Matching powers in a factorization for a sextic potential in five dimensions

(a) A particle in five dimensions has H = −∇² + V with V = r⁶ + 6r⁴ + 2r² (ħ²/2m = 1). E₀ is its lowest energy. Choose the factorization so as to cancel as much of V as possible. Does it give E₀ exactly?
(b) As in (a), with V = 4r⁶ + 12r⁴ − 5r².
(c) As in (a), with V = 9r⁶ + 18r⁴ − 12r².

Bounds are rounded outwards (lower ones down, upper ones up). Percentages come from the rounded numbers as printed.

(a) The ground state has no node, so work among radial states. Here ∇²ψ = ψ″ + 4ψ′/r, with weight r⁴.

For real W(r), integrating ‖ψ′ + Wψ‖² by parts gives H = A†A + U, with A = d/dr + W and U = V + div W − W², where div W = W′ + 4W/r (it is enough to treat ψ that vanish near r = 0). As A†A ≥ 0, E₀ ≥ inf U, and a number lies under U if the difference can be written with no negative term. Take W = ar³ + br, and cancel the coefficients in U of
  r⁶: 1 − a² = 0, take a = 1
  r⁴: 6 − 2ab = 6 − 2b = 0, so b = 3

With W = r³ + 3r,
  div W = 7r² + 15 and W² = r⁶ + 6r⁴ + 9r²
  U = 15
is constant. A annihilates χ = exp(−∫W), and χ = e^(−r⁴/4 − 3r²/2) has finite energy. So E₀ = 15 exactly.

For comparison: the state ψ = e^(−ar²/2) has ⟨rⁿ⁺²⟩/⟨rⁿ⟩ = (n + 5)/(2a), and kinetic energy 5a/2. So ⟨H⟩ = 5a/2 + 315/(8a³) + 105/(2a²) + 5/a, which has a minimum near a = 3.95, and a = 4 gives E₀ ≤ 10 + 315/512 + 105/32 + 5/4 = 7755/512 < 15.147. That is too high by 0.98% of the zero-point energy.

(b) Take W = ar³ + br, and cancel the coefficients in U of
  r⁶: 4 − a² = 0, take a = 2
  r⁴: 12 − 2ab = 12 − 4b = 0, so b = 3

With W = 2r³ + 3r,
  div W = 14r² + 15 and W² = 4r⁶ + 12r⁴ + 9r²
  U = 15
is constant. A annihilates χ = exp(−∫W), and χ = e^(−r⁴/2 − 3r²/2) has finite energy. So E₀ = 15 exactly.

For comparison: take ψ = (1 + 2r²)φ with φ = e^(−3r²), so that ψ′/φ = −12r³ − 2r. Averaging over the normalized φ², ⟨rⁿ⁺²⟩/⟨rⁿ⟩ = (n + 5)/12, so ⟨r²⟩ = 5/12, ⟨r⁴⟩ = 35/144, ⟨r⁶⟩ = 35/192, ⟨r⁸⟩ = 385/2304 and ⟨r¹⁰⟩ = 5005/27648. Then
  norm = ⟨4r⁴ + 4r² + 1⟩ = 35/36 + 5/3 + 1 = 131/36
  kinetic = ⟨144r⁶ + 48r⁴ + 4r²⟩ = 105/4 + 35/3 + 5/3 = 475/12
  potential = ⟨16r¹⁰ + 64r⁸ + 32r⁶ − 8r⁴ − 5r²⟩ = 5005/1728 + 385/36 + 35/6 − 35/18 − 25/12 = 26605/1728
and E₀ ≤ (475/12 + 26605/1728)/(131/36) = 95005/6288 < 15.109. That is too high by 0.70% of the zero-point energy (15.5).

(c) Take W = ar³ + br, and cancel the coefficients in U of
  r⁶: 9 − a² = 0, take a = 3
  r⁴: 18 − 2ab = 18 − 6b = 0, so b = 3

With W = 3r³ + 3r,
  div W = 21r² + 15 and W² = 9r⁶ + 18r⁴ + 9r²
  U = 15
is constant. A annihilates χ = exp(−∫W), and χ = e^(−3r⁴/4 − 3r²/2) has finite energy. So E₀ = 15 exactly.

For comparison: take ψ = (1 + 3r²)φ with φ = e^(−15r²/4), so that ψ′/φ = −45r³/2 − 3r/2. Averaging over the normalized φ², ⟨rⁿ⁺²⟩/⟨rⁿ⟩ = (n + 5)/15, so ⟨r²⟩ = 1/3, ⟨r⁴⟩ = 7/45, ⟨r⁶⟩ = 7/75, ⟨r⁸⟩ = 77/1125 and ⟨r¹⁰⟩ = 1001/16875. Then
  norm = ⟨9r⁴ + 6r² + 1⟩ = 7/5 + 2 + 1 = 22/5
  kinetic = ⟨2025r⁶/4 + 135r⁴/2 + 9r²/4⟩ = 189/4 + 21/2 + 3/4 = 117/2
  potential = ⟨81r¹⁰ + 216r⁸ + 9r⁶ − 54r⁴ − 12r²⟩ = 3003/625 + 1848/125 + 21/25 − 42/5 − 4 = 5018/625
and E₀ ≤ (117/2 + 5018/625)/(22/5) = 83161/5500 < 15.121. That is too high by 0.72% of the zero-point energy (16.8).